How much do the electrons of W⁵³⁺ repel?

W⁵³⁺ (scandium-like tungsten) has 21 electrons and a fixed nucleus, with H = Σᵢ(−½∇ᵢ² − 74/rᵢ) + W (continuum, nonrelativistic, atomic units), where W sums 1/rᵢⱼ over 210 pairs. Bound ⟨W⟩ and ⟨Σ1/rᵢ⟩ in an exact ground state, of energy E.

Bounds are rounded outwards (lower ones down, upper ones up). The gap and percentages come from the printed numbers.

The Hartree–Fock determinant [Ar] 3d³ ⁴F gives E ≤ −12678. So for any number t, a lower bound L on H + tW gives, in the ground state, t⟨W⟩ ≥ L − E ≥ L + 12678. Smearing the 21 electrons to Gaussians of width s lowers their repulsion, and their difference from a screening charge (charges q shaped like exp(−r²/a²)) has a positive Coulomb energy. Dropping that square gives Onsager's inequality W ≥ Σᵢu(rᵢ) − D, with u(r) = maxₛ[Σq erf(r/√(a² + s²))/r − 1/(√(2π)s)] and D = ΣΣqq′/√(π(a² + a′²)). That leaves independent electrons, whose lowest levels we add up. At t = 0, (q, a) = (1.9, 0.021), (6.6, 0.06), (12.3, 0.17) gives D ≤ 1597.91 (the unrounded sum of self-energies near 68.6, 290, 355 and cross terms near 223, 154, 508). At a few radii, with one term for each Gaussian and the smeared electron's self-energy last, adding the terms as rounded:

r | best s | u(r) | screened charge 74 − ru
0.01 | 0.014 | 81 + 120 + 81 − 28 = 254 | 71.5
0.02 | 0.016 | 68 + 116 + 81 − 25 = 240 | 69.2
0.05 | 0.026 | 36.7 + 95.1 + 78.5 − 15.3 = 195.0 | 64.3
0.1 | 0.043 | 18.9 + 62.3 + 71.3 − 9.3 = 143.2 | 59.7
0.2 | 0.079 | 9.5 + 32.9 + 53.4 − 5.0 = 90.8 | 55.8
0.5 | 0.23 | 3.79 + 13.16 + 24.27 − 1.73 = 39.49 | 54.3

Lower bounds on the filled levels of −½∇² − 74/r + u are 1s² −2499.63, 2s² −521.49, 2p⁶ −508.06, 3s² −202.79, 3p⁶ −197.11, 3d³ −187.33, so E ≥ −11240.83 − 1597.91 ≥ −12839. That gap, 161 or 1.3% of the upper bound's size, gets divided by t, so t can't be small, while a large t distorts the atom.

The ground state's kinetic energy is |E| (virial theorem), so rescaling it gives the sharper 2|E| − t⟨W⟩ ≤ 2√(|E||L|). As |E| − √(|E||L|) grows with |E| here, 12678 may stand for |E|. The table shows both versions.

t | L | ⟨W⟩, plain | ⟨W⟩, rescaled
−1 | −14299 | ≤ 1621 | ≤ 1573
−0.95 | −14223 | ≤ 1627 | ≤ 1580
−0.7 | −13846 | ≤ 1669 | ≤ 1632
−0.5 | −13551 | ≤ 1746 | ≤ 1717
−0.2 | −13119 | ≤ 2205 | ≤ 2187
0.3 | −12430 | ≥ 826 | ≥ 830
0.7 | −11907 | ≥ 1101 | ≥ 1118
1 | −11531 | ≥ 1147 | ≥ 1174
1.5 | −10936 | ≥ 1161 | ≥ 1204
2 | −10385 | ≥ 1146 | ≥ 1203
3 | −9446 | ≥ 1077 | ≥ 1156

At t = −1, the repulsion is gone, and L = −74²(2/2 + 8/8 + 11/18). Hence ⟨W⟩ ≤ 2(12678 − √(12678 × 14299))/(−1) ≤ 1573.

At t = 1.5, with u and D multiplied by 2.5, (q, a) = (2, 0.022), (6.8, 0.069), (11.9, 0.22) gives 2.5D ≤ 3315.14 (the unrounded sum of self-energies near 181, 668, 642 and cross terms near 530, 304, 990) and, per electron, the lower bounds 1s² −2212.71, 2s² −324.40, 2p⁶ −296.96, 3s² −81.93, 3p⁶ −72.40, 3d³ −55.50, so H + tW ≥ −7620.74 − 3315.14 ≥ −10936. Hence ⟨W⟩ ≥ 2(12678 − √(12678 × 10936))/1.5 ≥ 1204.

So 1204 ≤ ⟨W⟩ ≤ 1573, around the determinant's 1531. The width is 24% of that value and 2.3 times the energy gap, and rescaling removed 20% of the plain interval. The virial theorem also gives 74⟨Σ1/rᵢ⟩ = ⟨W⟩ + 2|E|, so ⟨Σ1/rᵢ⟩ is between (1204 + 25356)/74 ≥ 358.9 and (1573 + 25678)/74 ≤ 368.3. The determinant has 2 × 73.46 + 2 × 17.39 + 6 × 17.37 + 2 × 7.11 + 6 × 7.05 + 3 × 6.97 ≈ 363.4, subshell by subshell. The ratio of repulsion to nuclear attraction, ⟨W⟩/(⟨W⟩ + 2|E|), lies between 0.044 and 0.059.